A waveguide of width 4 with two bulges

x | 0 | 4 | 6 | 10 | 16 | 20 | 24
ceiling | 4 | 8 | 8 | 3 | 3 | 1 | 0
floor | 0 | 1 | 0 | −2 | −3 | −4 | −4

Two hard walls run straight between these heights, and level beyond them. Bound the eigenvalues λₙ of −∇² below the continuum.

Bounds are rounded outwards (lower ones down, upper ones up), and all levels with the potential V are rounded down. Gaps and percentages come from the printed numbers.

The continuum's edge is π²/16 = 0.6168503. A cross-section of width w costs at least V = π²/w², so the lowest level of −f″ + Vf is a lower bound. Trial states f(x) times the local transverse ground state instead see W = V + (π²(a² + ab + b²)/3 + (a − b)²/4)/w², where a and b are the floor's and ceiling's slopes. So every level of −f″ + Wf is an upper bound (Born–Huang).

x | w | a, b | Ww²
0 to 4 | 4 to 7 | 1/4, 1 | 23π²/16 + 9/64 = 14.33
4 to 6 | 7 to 8 | −1/2, 0 | 13π²/12 + 1/16 = 10.75
6 to 10 | 8 to 5 | −1/2, −5/4 | 29π²/16 + 9/64 = 18.03
10 to 16 | 5 to 6 | −1/6, 0 | 109π²/108 + 1/144 = 9.968
16 to 20 | 6 to 5 | −1/4, −1/2 | 55π²/48 + 1/64 = 11.32
20 to 24 | 5 to 4 | 0, −1/4 | 49π²/48 + 1/64 = 10.09

At the energy edge − κ², the solution that decays on the left starts with f′/f = κ. By Sturm, a level lies lower exactly if f has a node or ends with f′/f < −κ. In unit steps, integrate with each step's least V at κ = 0.61, and with its largest W at κ = 0.47. The integration carries unrounded values.

to x | w there | least V | f′/f | largest W | f′/f
1 | 19/4 | 0.437 | 0.503 | 0.896 | 0.641
2 | 11/2 | 0.326 | 0.391 | 0.635 | 0.541
3 | 25/4 | 0.253 | 0.287 | 0.474 | 0.404
4 | 7 | 0.201 | 0.188 | 0.367 | 0.266
5 | 15/2 | 0.175 | 0.098 | 0.219 | 0.061
6 | 8 | 0.154 | 0.004 | 0.191 | −0.149
7 | 29/4 | 0.154 | −0.089 | 0.343 | −0.239
8 | 13/2 | 0.188 | −0.161 | 0.427 | −0.274
9 | 23/4 | 0.234 | −0.206 | 0.545 | −0.178
10 | 5 | 0.299 | −0.191 | 0.721 | 0.138
11 | 31/6 | 0.370 | −0.087 | 0.399 | 0.124
12 | 16/3 | 0.347 | 0.012 | 0.373 | 0.090
13 | 11/2 | 0.326 | 0.091 | 0.350 | 0.040
14 | 17/3 | 0.307 | 0.140 | 0.330 | −0.027
15 | 35/6 | 0.290 | 0.162 | 0.310 | −0.118
16 | 6 | 0.274 | 0.165 | 0.293 | −0.256
17 | 23/4 | 0.274 | 0.167 | 0.343 | −0.420
18 | 11/2 | 0.299 | 0.189 | 0.374 | −0.765
19 | 21/4 | 0.326 | 0.226 | 0.411 | −3.150
20 | 5 | 0.358 | 0.276 | 0.453 | node
21 | 19/4 | 0.395 | 0.331 | 0.447 | –
22 | 9/2 | 0.437 | 0.391 | 0.498 | –
23 | 17/4 | 0.487 | 0.452 | 0.559 | –
24 | 4 | 0.546 | 0.515 | 0.631 | –

The first ends above −0.61 with no node, so no level is below 0.2447. The second has a node, so λ₁ ≤ 0.3960. These and finer steps give these levels, where with V only the first is a bound:

step | levels with V | with W
1 | 0.2504, 0.3470, 0.4393, 0.5296, 0.616469 | 0.3861, 0.4139, 0.5476
1/4 | 0.2645, 0.3563, 0.4579, 0.5455 | 0.3681, 0.3942, 0.5313
1/32 | 0.2691, 0.3591, 0.4635, 0.5504 | 0.3626, 0.3899, 0.5265

Cutting off a lead 1.5 widths down with a Robin wall of coefficient κ leaves a tail that costs at least its threshold minus κ². So λₙ is at least the smaller of that and the cut region's n-th level, which finite elements bound by Lehmann–Goerisch. The same functions, with tails that decay at the rate κ, give upper bounds. Binding is the edge minus the upper bound.

n | κ | lower | upper | binding/edge | gap/binding
1 | 0.5229 | 0.343329 | 0.343333 | 44.3% | 0.0015%
2 | 0.4884 | 0.378219 | 0.378220 | 38.7% | 0.00042%
3 | 0.338 | 0.502555 | 0.502558 | 18.5% | 0.0026%
4 | 0.1615 | 0.590735 | 0.590741 | 4.23% | 0.023%

Neumann cuts at x = 0 and 24 leave level 5 at or above 0.6584, so exactly four levels lie below the edge. Of the binding energies of the first four, in steps of 1/32, V gives 127%, 108%, 134% and 255%, and W gives 93%, 95%, 79% and nothing.